Onsager's bound for 72 line charges in a round harmonic trap

72 classical line charges (or point vortices) move in a plane: 50 of kind A (charge q = 1), 12 of kind B (charge q = 4) and 10 of kind C (charge q = 13). A pair at distance r has the energy −qq′ ln r, and the trap gives each particle qρ²/2, where ρ is its distance from the centre. Enclose the lowest energy E₀.

Bounds are rounded outwards (lower ones down, upper ones up). Gaps come from the printed bounds.

Onsager's idea is to smear each charge over a disc of radius a. By Newton's theorem that can only lower the repulsions, and it adds the self-energy q²(1/8 − ½ ln a). The result is a charged fluid, whose energy is convex in its density, so it can't lie below the fluid's equilibrium.

The fluid. A layer that encloses the charge y balances at ρ² = y, and adds (y/2)(1 − ln y) per unit charge, whose integral is y²(3/8 − ¼ ln y). Here y runs from 0 to 228, so ρ runs from 0 to 15.0997 and the energy is −51065.78.

Smearing also raises a particle's trap energy by (1/4)qa². The two costs are least at a² = q, when the disc has the fluid's density, and then total q²(3/8 − ½ ln a). The table uses the unrounded a.
kind | a | cost each | cost in all
A | 1 | 0.375 | 18.75
B | 2 | 0.45482 | 5.46
C | 3.6056 | −44.99411 | −449.94
Subtracting (−425.73) gives E₀ ≥ −50640.05.

The best of 300 numerical descents gives −50640.05 ≤ E₀ ≤ −50638.49. Its particles lie at these ρ:
kind | fluid | crystal | 2a | median distance to the nearest particle of any kind
A | 0.00–15.10 | 50 at 3.13–14.46 | 2.00 | 1.79
B | 0.00–15.10 | 1 at 6.52, 1 at 6.90, 2 at 7.94–8.07, 2 at 11.35–11.51, 6 at 13.19–13.31 | 4.00 | 2.68
C | 0.00–15.10 | 1 at 1.43, 1 at 5.86, 1 at 6.24, 1 at 8.20, 6 at 11.61–11.80 | 7.21 | 4.27

Overlapping discs account for 13.0% of the gap (uncertified, from unrounded values): 26 AA pairs within 2.00, the closest at 1.63 (1.8%); 42 AB pairs within 3.00, the closest at 2.52 (3.5%); 50 AC pairs within 4.61, the closest at 4.20 (3.9%); 3 BB pairs within 4.00, the closest at 3.59 (0.4%); 13 BC pairs within 5.61, the closest at 5.17 (1.7%) and 9 CC pairs within 7.21, the closest at 6.87 (1.7%). The rest is the smeared crystal's energy above the fluid's. Relative to Σq² = 1932, the gap is 0.081%. Other shapes, each at its best size, do no better:
smearing | lower bound | gap
hollow rings | −50733.4 | 4.9%
Gaussian clouds | −50677.4 | 2.0%
discs of one radius, 2.911 | −50759 | 6.2%